Ground state of a quantum graph with one independent loop and five Dirichlet ends

The wires are AB, BE, CF, DG, BO, EO of length 1; AC, AD, EH, CO, DO of length 2; AH, HO of length 4. On each, the Hamiltonian is −d²/dx². At an end marked O, ψ = 0. At the vertices A to H, ψ is continuous and its outgoing slopes add up to zero. Bound the lowest level λ₁.

Bounds are rounded outwards (lower ones down, upper ones up), and the tabulated energies are rounded up. Gaps come from the printed bounds.

The total length is 24, and cutting CF or DG would isolate a part from O, so rearrangement onto an interval with one free end gives λ₁ ≥ π²/2304 ≥ 0.00428.

The torsion function w solves −w″ = 1. Its vertex values, named after the vertices, obey Σ(own − neighbour's)/ℓ = Σℓ/2, summed over a vertex's wires, of lengths ℓ:

9A − 4B − 2C − 2D − H = 18
−2A + 6B − 2E = 3
−A + 4C − 2F = 5
−A + 4D − 2G = 5
−2B + 5E − H = 4
−2C + 2F = 1
−2D + 2G = 1
−A − 2E + 4H = 20

So (A, B, C, D, E, F, G, H) = (3844, 2215, 3296, 3296, 2114, 3525, 3525, 4308)/458.

wire | ℓ | w, with x from the first end | maximum | ∫w | ∫w²
AB | 1 | 1922/229 − 700x/229 − x²/2 | 8.393 at A | 6.70 | 45.9
AC | 2 | 1922/229 + 92x/229 − x²/2 | 8.474 at x = 92/229 | 16.26 | 132.4
AD | 2 | 1922/229 + 92x/229 − x²/2 | 8.474 at x = 92/229 | 16.26 | 132.4
AH | 4 | 1922/229 + 516x/229 − x²/2 | 10.932 at x = 516/229 | 40.93 | 420.6
BE | 1 | 2215/458 + 64x/229 − x²/2 | 4.875 at x = 64/229 | 4.81 | 23.1
CF | 1 | 1648/229 + x − x²/2 | 7.697 at F | 7.53 | 56.7
DG | 1 | 1648/229 + x − x²/2 | 7.697 at G | 7.53 | 56.7
EH | 2 | 1057/229 + 1555x/458 − x²/2 | 9.406 at H | 14.69 | 111.7
BO | 1 | 2215/458 − 993x/229 − x²/2 | 4.836 at B | 2.50 | 8.2
CO | 2 | 1648/229 − 595x/229 − x²/2 | 7.197 at C | 7.86 | 39.6
DO | 2 | 1648/229 − 595x/229 − x²/2 | 7.197 at D | 7.86 | 39.6
EO | 1 | 1057/229 − 1885x/458 − x²/2 | 4.616 at E | 2.39 | 7.5
HO | 4 | 2154/229 − 161x/458 − x²/2 | 9.406 at H | 24.15 | 176.7

For a positive function, the least value of −w″/w is a lower bound (Barta), so λ₁ ≥ 1/max w ≥ 0.09147. As a trial state, w gives λ₁ ≤ ∫w/∫w² ≈ 159.5/1251, at most 0.1275.

A bound on λ₂ comes from the trace of the Green function. Between vertices it is the inverse R of the conductance matrix, and 229R has the lower triangle

A: 184
B: 76 121
C: 92 38 275
D: 92 38 46 275
E: 44 58 22 22 130
F: 92 38 275 46 22 504
G: 92 38 46 275 22 46 504
H: 68 48 34 34 76 34 34 284

Setting ψ = 0 at all vertices lowers no level, and reduces Σ1/λₙ by T = Σℓ(Rᵤᵤ + Rᵤᵥ + Rᵥᵥ)/3 = (381 + 1102 + 1102 + 2144 + 309 + 1054 + 1054 + 980 + 121 + 550 + 550 + 130 + 1136)/687 = 10613/687. It leaves the lowest levels π²/16 and π²/16. So 1/λ₁ ≤ T + 16/π², or λ₁ ≥ 0.05858, and 1/λ₂ ≤ T + 32/π² − 1/0.1275, or λ₂ ≥ 0.0921. That fails to clear 0.1275.

Grounding one more vertex (ψ = 0 there) gives a lowest level of at most λ₂. The new torsion function peaks at 6.394 for A, 8.564 for B, 9.451 for C, 9.451 for D, 8.770 for E, 10.05 for F, 10.05 for G and 6.606 for H. With A grounded it has B = 63/46, C = 3, D = 3, E = 60/23, F = 7/2, G = 7/2, H = 145/23 and peaks on AH and on HO, so Barta gives λ₂ ≥ 0.156.

With more digits, the energy of w is 159.46/1251.2 ≈ 0.127446, and its variance is 24/1251.2 − 0.127446² ≈ 0.002939. Temple's bound is 0.127446 − 0.002939/(0.156 − 0.127446), so λ₁ ≥ 0.0245, no better than Barta's 0.09147. Each further step solves −v″ = w and replaces w by v. The table gives its energy and variance, and Temple's bound both with λ₂ ≥ 0.156 and with λ₂ ≥ 0.257, which an exact count of levels proves.

step | upper | variance | lower, with 0.156 | with 0.257 | smaller gap/upper | time so far
1 | 0.12745 | 0.002939 | 0.0245 | 0.1047 | 18% | <1 ms
2 | 0.12524 | 4.5×10⁻⁵ | 0.12377 | 0.12489 | 0.28% | 3 ms
3 | 0.125095 | 4.75×10⁻⁶ | 0.124941 | 0.125058 | 0.030% | 5 ms
4 | 0.12507172 | 9.06×10⁻⁷ | 0.1250424 | 0.1250648 | 0.0055% | 6 ms